Two-electron density-matrix bounds for maleimide (C₄H₃NO₂) with C–O at 2.4 Å, (12e, 11o)

The model geometry is planar C2v, with these bond lengths in Å: C1–O1, C4–O2 1.20; C1–C2, C3–C4 1.49; C1–N, C4–N 1.38; C2–C3 1.33; C2–H1, C3–H2 1.07; N–H3 1.01. Angles: C4–N–C1 112°, O1–C1–N 126°, H1–C2–C1 122°. From there C1–O1 and C4–O2 are set to 2.4 Å, the pieces moving rigidly. H is the Coulomb Hamiltonian of 12 electrons in the 11 natural orbitals of a ¹A₁ CASSCF/6-31G solution, with 19 inner orbitals (11 a₁, 8 b₂) kept full. This finite model is defined by its integrals in double precision, and its lower bounds say nothing about the continuum.

Orbitals (C2v labels; main atomic weights):
1 (b₁): π(C–N); N 2p 75%, C1/C4 2p 25%
2 (b₁): π(C2–C3); C2/C3 2p 89%, C1/C4 2p 9%
3 (a₂): π(C1–C2, C3–C4); C1/C4 2p 79%, C2/C3 2p 18%
4 (a₁): σ(C–O); O 2p 44%, C1/C4 2p 34%
5 (b₂): σ(C–O); O 2p 66%, C1/C4 2p 27%
6 (b₁): nonbonding π; O 2p 100%
7 (a₂): nonbonding π; O 2p 99%
8 (a₁): σ*(C–O); O 2p 56%, C1/C4 2p 25%
9 (b₂): σ*(C–O); C1/C4 2p 49%, O 2p 34%
10 (b₁): π*(C–C, C–N); C1/C4 2p 66%, N 2p 21%
11 (a₂): π*(C–C); C2/C3 2p 81%, C1/C4 2p 19%

The determinant Φ with occupations |22222200000⟩ lies at −356.3130 hartree. E is H's lowest singlet eigenvalue, in millihartree (mEh) from there, and −E will be called the correlation energy. How closely does each positivity condition bound E, and what does it forbid?

Energy bounds are rounded outwards (lower ones down, upper ones up). The gaps and percentages that follow come from the printed numbers, and are rounded down where marked ≥.

⟨H⟩ is linear in the one- and two-electron density matrices (the moments), so its minimum under conditions that every state obeys is a lower bound, here certified in interval arithmetic. The minimizing moments are called the optimum. With annihilators a, occupations n = a†a and their total N, ⟨B†B⟩ ≥ 0 for any linear combination B of monomials aa (D), a†a† (Q) or a†a (G). For aaa (T1) or a†aa (T2), the three-electron terms cancel in ⟨B†B + BB†⟩ ≥ 0. The moments are spin-invariant, and obey the sum rules ⟨X(N − 12)⟩ = ⟨XS_z⟩ = 0 for X = 1 or a†a. So the 12 electrons form 21 singlet and 45 triplet pairs, and the 10 holes 15 and 30. The 1,033 distinct moments fill blocks of these sizes.
operators | A₁ | A₂ | B₁ | B₂
D, Q, spin 0 | 22 | 14 | 14 | 16
D, Q, spin 1 | 11 | 14 | 14 | 16
G, spin 0 | 33 | 28 | 28 | 32
G, spin 1 | 33 | 28 | 28 | 32
T1, spin 1/2 | 108 | 112 | 112 | 108
T1, spin 3/2 | 44 | 41 | 36 | 44
T2, spin 1/2 | 326 | 339 | 340 | 326
T2, spin 3/2 | 152 | 153 | 148 | 152

H couples Φ by V = 369 mEh to a function with occupations |22222020000⟩ that lies Δ = 12 above it, so those two alone reach about Δ/2 − √(V² + Δ²/4) = −363. Full CI (15,416 ¹A₁ functions) gives a state Ψ with the leading weights |22222200000⟩ 0.201, |22222020000⟩ 0.192, |22221111000⟩ 0.085, |22211201100⟩ 0.059, |22211021100⟩ 0.058, |22212110100⟩ 0.054 and occupations 1.986, 1.940, 1.826, 1.548, 1.400, 1.015, 0.988, 0.604, 0.452, 0.173, 0.070. With such a weight, Φ may lie well above the Hartree–Fock determinant, which would make relative gaps look smaller. Another singlet lies only about 32 mEh higher, so an optimum may resemble a mixture of states more than Ψ. Ψ proves E ≤ −714.16 and is numerically exact, so a lower bound's gap to that is its own slack. Among cheaper upper bounds, CISD (137 functions) gives −489, CISDT (885 functions) gives −500 and CISDTQ (3,453 functions) gives −669.

In the ladder, Pauli caps each spin orbital at one electron. An eigenvalue is the least value of a condition's mean square over B with coefficients of norm 1, and the last column has those below −10⁻⁵ of the next two conditions, at each optimum.
conditions | E ≥ | gap | gap over −E | seconds | eigenvalues
D | −8667 | 7952.84 | 1114% | 0.4 | Q −4.6, G −28
D+Pauli | −8227 | 7512.84 | 1052% | 0.4 | Q −1.0, G −10
DQ | −4158 | 3443.84 | 482% | 0.5 | G −4.0, T1 −0.50
DG | −811.8 | 97.64 | 14% | 0.5 | Q −0.18, T1 −0.19
DQG | −776.2 | 62.04 | 8.7% | 0.6 | T1 −0.087, T2 −0.10
DQG+T1 | −748.1 | 33.94 | 4.8% | 1.7 | T2 −0.057
DQG+T2 | −729.57 | 15.41 | 2.2% | 16 | T1 −0.020
DQG+T1+T2 | −726.95 | 12.79 | 1.8% | 24 | –

D alone lets orbital 5 [σ(C–O)] hold 5.54 electrons, and Pauli closes 5.5% of the D gap.

The D+Pauli optimum violates Q, for example on orbitals 4 [σ(C–O)] and 8 [σ*(C–O)]. For B = a†₄↑a†₈↑, B†B = (1−n₄↑)(1−n₈↑) = 1 − n₄↑ − n₈↑ + n₄↑n₈↑ has the mean 0.111 in Ψ, but −0.999 in that optimum. In all, Q closes 54% of the D+Pauli gap. Imposing this inequality alone gains next to nothing. All of Q on these 2 orbitals gives E ≥ −8173, or 1.3% of the gain from Q.

The DQ optimum violates G, for example on orbitals 3 [π(C1–C2, C3–C4)], 6, 7 [nonbonding π] and 10 [π*(C–C, C–N)]. Take B₁ = a†₁₀↑a₆↑ and B₂ = a†₃↑a₇↑.
rounded mean of | Ψ | DQ
B₁†B₁ = n₆↑(1−n₁₀↑) = n₆↑ − n₆↑n₁₀↑ | 0.465 | 0.141
B₂†B₂ = (1−n₃↑)n₇↑ = n₇↑ − n₃↑n₇↑ | 0.046 | 0.015
B₁†B₂ = a†₆↑a₁₀↑a†₃↑a₇↑ = a†₃↑a†₆↑a₁₀↑a₇↑ | −0.032 | −1.188
In the last column the cross term's size exceeds the Cauchy–Schwarz limit √(0.141×0.015) = 0.046. For B = B₁ + B₂, ⟨B†B⟩ = 0.141 + 0.015 − 2×1.188 = −2.220, against 0.447 in Ψ. In all, G closes 98% of the DQ gap. Imposing this 2×2 block alone gains next to nothing. All of G on these 4 orbitals gains next to nothing.

The DG optimum violates Q, for example on orbital 3 [π(C1–C2, C3–C4)]. For B = a†₃↑a†₃↓, B†B = (1−n₃↑)(1−n₃↓) = 1 − n₃↑ − n₃↓ + n₃↑n₃↓ has the mean 0.049 in Ψ, but −0.046 in that optimum. In all, Q closes 36% of the DG gap. Imposing this inequality alone gives E ≥ −811.5, or 0.8% of the gain from Q.

The DQG optimum violates T1, for example on orbitals 3 [π(C1–C2, C3–C4)] and 6, 7 [nonbonding π]. For B = a₇↑a₆↑a₃↑ (braces are anticommutators), {B†, B} = n₃↑n₆↑n₇↑ + (1−n₃↑)(1−n₆↑)(1−n₇↑) = 1 − n₃↑ − n₆↑ − n₇↑ + n₃↑n₆↑ + n₃↑n₇↑ + n₆↑n₇↑ has the mean 0.067 in Ψ, but −0.034 in that optimum. In all, T1 closes 45% of the DQG gap. Imposing this inequality alone gains next to nothing. All of T1 on these 3 orbitals gains next to nothing.

The DQG optimum violates T2, for example on orbitals 3 [π(C1–C2, C3–C4)] and 6, 7 [nonbonding π]. Take B₁ = a†₆↓a₆↑a₃↑ and B₂ = a†₇↓a₇↑a₃↑.
rounded mean of | Ψ | DQG
{B₁†, B₁} = n₃↑n₆↑(1−n₆↓) + (1−n₃↑)(1−n₆↑)n₆↓ = n₆↓ + n₃↑n₆↑ − n₃↑n₆↓ − n₆↑n₆↓ | 0.102 | 0.024
{B₂†, B₂} = n₃↑n₇↑(1−n₇↓) + (1−n₃↑)(1−n₇↑)n₇↓ | 0.102 | 0.003
{B₁†, B₂} = [n₃↑ + (1−n₃↑)]a†₆↑a†₇↓a₇↑a₆↓ = a†₆↑a†₇↓a₇↑a₆↓ | 0.035 | 0.029
In the last column the cross term's size exceeds the Cauchy–Schwarz limit √(0.024×0.003) = 0.008. For B = B₁ − B₂, ⟨B†B + BB†⟩ = 0.024 + 0.003 − 2×0.029 = −0.031, against 0.134 in Ψ. In all, T2 closes 75% of the DQG gap. Imposing this 2×2 block alone gains next to nothing. All of T2 on these 3 orbitals gains next to nothing.

The DQG+T1 optimum violates T2, for example on orbitals 4, 5 [σ(C–O)], 6, 7 [nonbonding π] and 8 [σ*(C–O)]. Take B₁ = a†₇↓a₆↑a₄↑, B₂ = a†₅↓a₈↑a₄↑ and B₃ = a†₄↓a₈↑a₅↑, with {B₁†, B₃} = 0.
rounded mean of | Ψ | DQG+T1
{B₁†, B₁} = n₄↑n₆↑(1−n₇↓) + (1−n₄↑)(1−n₆↑)n₇↓ = n₇↓ + n₄↑n₆↑ − n₄↑n₇↓ − n₆↑n₇↓ | 0.440 | 0.473
{B₂†, B₂} = n₄↑(1−n₅↓)n₈↑ + (1−n₄↑)n₅↓(1−n₈↑) | 0.230 | 0.161
{B₃†, B₃} = (1−n₄↓)n₅↑n₈↑ + n₄↓(1−n₅↑)(1−n₈↑) | 0.066 | 0.036
{B₁†, B₂} = −[n₄↑ + (1−n₄↑)]a†₅↓a†₆↑a₈↑a₇↓ = −a†₅↓a†₆↑a₈↑a₇↓ | 0.182 | 0.162
{B₂†, B₃} = −[n₈↑ + (1−n₈↑)]a†₄↑a†₄↓a₅↓a₅↑ = −a†₄↑a†₄↓a₅↓a₅↑ | −0.050 | −0.073
For B = B₁ − 3B₂ − 5B₃, the last column gives ⟨B†B + BB†⟩ = 0.473 + 9×0.161 + 25×0.036 − 6×0.162 − 30×0.073 = −0.340, against 1.568 in Ψ. In all, T2 closes 62% of the DQG+T1 gap. Imposing this 3×3 block alone gains next to nothing. All of T2 on these 5 orbitals gives E ≥ −747.2, or 4.3% of the gain from T2.

The optima's moments, here and above, are uncertified. In this selection, n with no arrow counts both spins, and S is an orbital's spin.
rounded mean of | Ψ | DQG+T1+T2 | DQG+T1 | DQG | DQ
n₁ | 1.986 | 1.973 | 1.962 | 1.952 | 1.888
n₂ | 1.940 | 1.924 | 1.904 | 1.907 | 1.051
n₃ | 1.826 | 1.589 | 1.523 | 1.501 | 0.998
n₄ | 1.548 | 1.582 | 1.640 | 1.667 | 1.000
n₅ | 1.400 | 1.415 | 1.474 | 1.483 | 1.000
n₆ | 1.015 | 1.072 | 1.069 | 1.058 | 1.001
n₇ | 0.988 | 0.996 | 0.993 | 0.986 | 1.000
n₈ | 0.604 | 0.708 | 0.715 | 0.750 | 1.000
n₉ | 0.452 | 0.494 | 0.489 | 0.457 | 1.000
n₁₀ | 0.173 | 0.171 | 0.152 | 0.153 | 1.069
n₁₁ | 0.070 | 0.076 | 0.079 | 0.087 | 0.993
a†₇↑a†₇↓a₆↓a₆↑ | −0.392 | −0.331 | −0.363 | −0.383 | 0.012
a†₈↑a†₈↓a₅↓a₅↑ | −0.284 | −0.250 | −0.250 | −0.269 | −0.131
a†₉↑a†₉↓a₄↓a₄↑ | −0.232 | −0.197 | −0.203 | −0.215 | −0.432
S₈·S₉ | −0.090 | −0.087 | −0.079 | −0.059 | 0.439
S₄·S₅ | −0.090 | −0.080 | −0.086 | −0.083 | 0.361

So −726.95 ≤ E ≤ −714.16. CISD provably holds at least 489/776.2 ≥ 62.9% of the correlation energy by DQG, and 489/726.95 ≥ 67.2% by DQG+T1+T2.